The mean square radius and mean inverse square radius of a donor with a central-cell attraction, for l = 2

One particle moves in the 3D continuum with H = −½∇² + V, where V = −1/r − exp(−r/2)/(4r). Its lowest state with angular momentum l = 2 is ψ, with energy E₀. Enclose the mean square radius ⟨r²⟩ and the mean inverse square radius ⟨1/r²⟩, using trial functions that are r² exp(−κr) times a polynomial of n terms. Bounds are rounded outwards. Widths are taken from the printed bounds; other table entries, intermediate steps and diagnostics use unrounded values.

The bound τ is rounded up, except where it multiplies another number. The table's energies E and the margin after “within” are rounded up too.

The exponential is at most 1, so V ≥ −5/(4r), and the second l = 2 level is at least that Coulomb problem's, β = −25/512.

Take the radial trial function φ = g = r² exp(−r/3). Averages over the density g²r² are [rᵏ exp(−μr)] = (8/98415)(k + 6)!/(2/3 + μ)^(k + 7). Hφ = hg, with h = −1/18 − exp(−r/2)/(4r). So E = [h] ≈ −1/18 − 0.0009670952 ≈ −0.056523, and [h²] ≈ 1/324 + 0.0001074550 + 4/421875 ≈ 0.00320336, which before rounding leaves the variance σ² ≈ 8.5462×10⁻⁶. By Temple and Eckart, φ's angle to ψ has tan θ ≤ τ = σ/(β − E) = 0.0029234/0.0076945 ≈ 0.37994.

A small angle alone does not bound an unbounded A. But expanding ⟨ψ|A|φ⟩ about either state shows that their means differ by at most τ(Δ + Δ_ψ), where Δ and Δ_ψ are the standard deviations of A in φ and ψ. For A = r², φ has ⟨A⟩ = 126 and ⟨A²⟩ = 25515, so Δ = 98.18. The gap limits ψ's spread: Aψ's excited part has the energy ½⟨A′²⟩, so Δ_ψ² ≤ ⟨A′²⟩/(2(β − E)) = 259.9⟨r²⟩. The unknown X = ⟨r²⟩ then obeys X ≤ 163.3 + 6.125√X, so X ≤ 262.6. From below, A ≥ 0 is enough (Weinhold): ⟨A⟩ ≥ ⟨ψ|A|φ⟩²/126.0 ≥ (126.0 − 0.3799×98.18)²/(126.0(1 + τ²)) ≈ 54.56.

For A = 1/r², Hardy's inequality for l = 2 gives A ≤ 8T/25. For l = 2, the kinetic energy T obeys T/2 − 5/(4r) ≥ −25/144, so T ≤ 2(H + 25/144). The error δ = φ − ψ cos θ has ‖δ‖² ≤ τ²/(1 + τ²) = 0.1262 and, by Temple, ⟨δ|H − E₀|δ⟩ = E − E₀ ≤ σ²/(β − E) = 0.001111. So ⟨δ|T|δ⟩ ≤ 2(0.00111 + 0.126×0.1171) ≈ 0.0318. In φ, ⟨A⟩ = 2/135 ≈ 0.01481, and since √⟨A⟩ is a norm, cos θ √⟨A⟩ in ψ is within 0.101 of 0.1217. That gives [0.0004, 0.0567].

Each row takes the round κ with the least τ, in a range set by a numerical estimate of ⟨r⟩, with round coefficients up to n = 2 and Ritz vectors beyond, all evaluated in exact rationals. The times leave out the search:
n | κ | ms | E | σ | τ | ⟨r²⟩ in φ | in ψ | ⟨1/r²⟩ in φ | in ψ
1 | 1/3 | 0.2 | −0.0565226 | 0.00292 | 0.380 | 126.0 | [54, 263] | 0.01481 | [0.0004, 0.0567]
2 | 3/8 | 0.9 | −0.0564866 | 0.00229 | 0.299 | 108.8 | [58, 203] | 0.01709 | [0.0024, 0.0489]
3 | 2/5 | 2 | −0.0565941 | 0.000469 | 0.0604 | 119.3 | [107, 137] | 0.01595 | [0.0119, 0.0207]
4 | no smaller τ found | – | – | – | – | – | – | – | –
6 | 2/5 | 5 | −0.0565948 | 0.000142 | 0.0184 | 119.6 | [116.0, 124.6] | 0.01594 | [0.0146, 0.0173]
8 | 1/2 | 8 | −0.0565948 | 3.05×10⁻⁵ | 0.00393 | 119.6 | [118.8, 120.7] | 0.01594 | [0.01566, 0.01623]
12 | 1/2 | 17 | −0.0565948 | 6.09×10⁻⁷ | 7.85×10⁻⁵ | 119.577 | [119.562, 119.599] | 0.015944 | [0.015937, 0.015950]

The last intervals are 0.031% and 0.082% of their middles wide. Finite differences (uncertified) give ⟨r²⟩ = 119.6 and ⟨1/r²⟩ = 0.01594, and the rest of the spectrum from −0.0317, so β keeps 31% of the gap. The worked φ's true tan θ is 0.038, against 0.38. For ⟨r²⟩, the true Δ_ψ is 94.5, against the last row's bound of 176.